A bound from hypervirial identities for an octic potential on the line

(a) A particle on the line has H = −d²/dx² + V with V = x⁸/2 + x⁶/2 + x²/4 (ħ²/2m = 1). E₀ is its lowest energy. Bound E₀ from below using only the relations between the moments of an eigenstate.
(b) As in (a), with V = x⁸/2 + x⁶/2 + 2x².
(c) As in (a), with V = x⁸/2 + x⁶/2 + 4x².

Bounds are rounded outwards (lower ones down, upper ones up). Gaps and percentages come from the rounded numbers as printed.

(a) The ground state has no node, so work among even states. By symmetry all formulas are written for x > 0.

In an eigenstate the commutator of H with xⁿ⁺¹ d/dx averages to zero. Eliminating ψ′² by the equation of motion leaves E⟨xⁿ⟩ = ⟨xⁿV + xⁿ⁺¹V′/(2n + 2)⟩ − (n(n − 1)/4)⟨xⁿ⁻²⟩. A combination of these reads E⟨w⟩ = ⟨wU⟩, and if its weight w(x) is positive then E ≥ inf U.

Here
  n = 0: E = ⟨5x⁸/2 + 2x⁶ + x²/2⟩
  n = 2: E⟨x²⟩ = ⟨7x¹⁰/6 + x⁸ + x⁴/3 − 1/2⟩
  n = 4: E⟨x⁴⟩ = ⟨9x¹²/10 + 4x¹⁰/5 + 3x⁶/10 − 3x²⟩
The weight w = x⁴ − 3x² + 7/3 = (x² − 3/2)² + 1/12 gives wU = 9x¹²/10 − 27x¹⁰/10 + 17x⁸/6 + 149x⁶/30 − x⁴ − 11x²/6 + 3/2, and
  (3x⁴ − 9x² + 7)(U − 5/8) = 27x¹²/10 − 81x¹⁰/10 + 17x⁸/2 + 149x⁶/10 − 39x⁴/8 + x²/8 + 1/8 = (x² − 1/4)²[(27/10)x⁴(x² − 5/4)² + 59x⁴/80 + 89x²/5 + 2] + 4391x⁴/2560 + x²/80 ≥ 0
so E₀ ≥ 5/8 = 0.625.

Upper bound. The mean energy of any trial state is at least E₀. The state ψ = e^(−ax²/2) has ⟨xⁿ⁺²⟩/⟨xⁿ⟩ = (n + 1)/(2a), and kinetic energy a/2. So ⟨H⟩ = a/2 + 105/(32a⁴) + 15/(16a³) + 1/(8a), which has a minimum near a = 2.09, and a = 2 gives E₀ ≤ 1 + 105/512 + 15/128 + 1/16 = 709/512 < 1.385.

A more flexible state does better. Take ψ = (1 + 4x²/3)φ with φ = e^(−7x²/4), so that ψ′/φ = −14x³/3 − 5x/6. Averaging over the normalized φ², ⟨xⁿ⁺²⟩/⟨xⁿ⟩ = (n + 1)/7, so ⟨x²⟩ = 1/7, ⟨x⁴⟩ = 3/49, ⟨x⁶⟩ = 15/343, ⟨x⁸⟩ = 15/343, ⟨x¹⁰⟩ = 135/2401 and ⟨x¹²⟩ = 1485/16807. Then
  norm = ⟨16x⁴/9 + 8x²/3 + 1⟩ = 16/147 + 8/21 + 1 = 73/49
  kinetic = ⟨196x⁶/9 + 70x⁴/9 + 25x²/36⟩ = 20/21 + 10/21 + 25/252 = 55/36
  potential = ⟨8x¹²/9 + 20x¹⁰/9 + 11x⁸/6 + 17x⁶/18 + 2x⁴/3 + x²/4⟩ = 1320/16807 + 300/2401 + 55/686 + 85/2058 + 2/49 + 1/28 = 80975/201684
and E₀ ≤ (55/36 + 80975/201684)/(73/49) < 1.295.

So 0.625 ≤ E₀ ≤ 1.295, a gap of 53% of the zero-point energy. Numerically (uncertified) E₀ ≈ 1.2663. On the same scale the lower bound misses it by 51%, and the upper bounds 1.385 and 1.295 by 9.4% and 2.3%.

(b) Here
  n = 0: E = ⟨5x⁸/2 + 2x⁶ + 4x²⟩
  n = 2: E⟨x²⟩ = ⟨7x¹⁰/6 + x⁸ + 8x⁴/3 − 1/2⟩
  n = 4: E⟨x⁴⟩ = ⟨9x¹²/10 + 4x¹⁰/5 + 12x⁶/5 − 3x²⟩
The weight w = x⁴ − 7x²/4 + 5/6 = (x² − 7/8)² + 13/192 gives wU = 9x¹²/10 − 149x¹⁰/120 + x⁸/3 + 61x⁶/15 − 14x⁴/3 + x²/3 + 7/8, and
  (12x⁴ − 21x² + 10)(U − 1) = 54x¹²/5 − 149x¹⁰/10 + 4x⁸ + 244x⁶/5 − 68x⁴ + 25x² + 1/2 = (x² − 3/4)²[(x² − 1)²(54x⁴/5 + 229x²/10 + 8/9) + 2447x⁴/72 + 6937x²/270] + 4607x⁶/4320 + 539x⁴/384 ≥ 0
so E₀ ≥ 1.

Upper bound. The state ψ = e^(−ax²/2) has ⟨xⁿ⁺²⟩/⟨xⁿ⟩ = (n + 1)/(2a), and kinetic energy a/2. So ⟨H⟩ = a/2 + 105/(32a⁴) + 15/(16a³) + 1/a, which has a minimum near a = 2.29, and a = 5/2 gives E₀ ≤ 5/4 + 21/250 + 3/50 + 2/5 = 897/500 = 1.794.

A more flexible state does better. Take ψ = (1 + 5x²/4)φ with φ = e^(−15x²/8), so that ψ′/φ = −75x³/16 − 5x/4. Averaging over the normalized φ², ⟨xⁿ⁺²⟩/⟨xⁿ⟩ = 2(n + 1)/15, so ⟨x²⟩ = 2/15, ⟨x⁴⟩ = 4/75, ⟨x⁶⟩ = 8/225, ⟨x⁸⟩ = 112/3375, ⟨x¹⁰⟩ = 224/5625 and ⟨x¹²⟩ = 4928/84375. Then
  norm = ⟨25x⁴/16 + 5x²/2 + 1⟩ = 1/12 + 1/3 + 1 = 17/12
  kinetic = ⟨5625x⁶/256 + 375x⁴/32 + 25x²/16⟩ = 25/32 + 5/8 + 5/24 = 155/96
  potential = ⟨25x¹²/32 + 65x¹⁰/32 + 7x⁸/4 + 29x⁶/8 + 5x⁴ + 2x²⟩ = 154/3375 + 91/1125 + 196/3375 + 29/225 + 4/15 + 4/15 = 2858/3375
and E₀ ≤ (155/96 + 2858/3375)/(17/12) < 1.738.

So 1.000 ≤ E₀ ≤ 1.738, a gap of 43% of the zero-point energy. Numerically (uncertified) E₀ ≈ 1.7203. On the same scale the lower bound misses it by 42%, and the upper bounds 1.794 and 1.738 by 4.3% and 1.0%.

(c) Here
  n = 0: E = ⟨5x⁸/2 + 2x⁶ + 8x²⟩
  n = 2: E⟨x²⟩ = ⟨7x¹⁰/6 + x⁸ + 16x⁴/3 − 1/2⟩
  n = 4: E⟨x⁴⟩ = ⟨9x¹²/10 + 4x¹⁰/5 + 24x⁶/5 − 3x²⟩
The weight w = x⁴ − 7x²/5 + 3/5 = (x² − 7/10)² + 11/100 gives wU = 9x¹²/10 − 5x¹⁰/6 + x⁸/10 + 6x⁶ − 112x⁴/15 + 9x²/5 + 7/10, and
  (5x⁴ − 7x² + 3)(U − 7/6) = 9x¹²/2 − 25x¹⁰/6 + x⁸/2 + 30x⁶ − 259x⁴/6 + 103x²/6 = x²(x² − 2/3)²(9x⁶/2 + 11x⁴/6 + 17x²/18 + 256/9) + 2x²(x² − 3/2)² + 55x⁴/162 + 2x²/81 ≥ 0
so E₀ ≥ 7/6 > 1.166.

Upper bound. The state ψ = e^(−ax²/2) has ⟨xⁿ⁺²⟩/⟨xⁿ⟩ = (n + 1)/(2a), and kinetic energy a/2. So ⟨H⟩ = a/2 + 105/(32a⁴) + 15/(16a³) + 2/a, which has a minimum near a = 2.54, and a = 5/2 gives E₀ ≤ 5/4 + 21/250 + 3/50 + 4/5 = 1097/500 = 2.194.

So 1.166 ≤ E₀ ≤ 2.194, a gap of 47% of the zero-point energy. Numerically (uncertified) E₀ ≈ 2.1651. On the same scale the lower bound misses it by 46%, and the upper by 1.3%.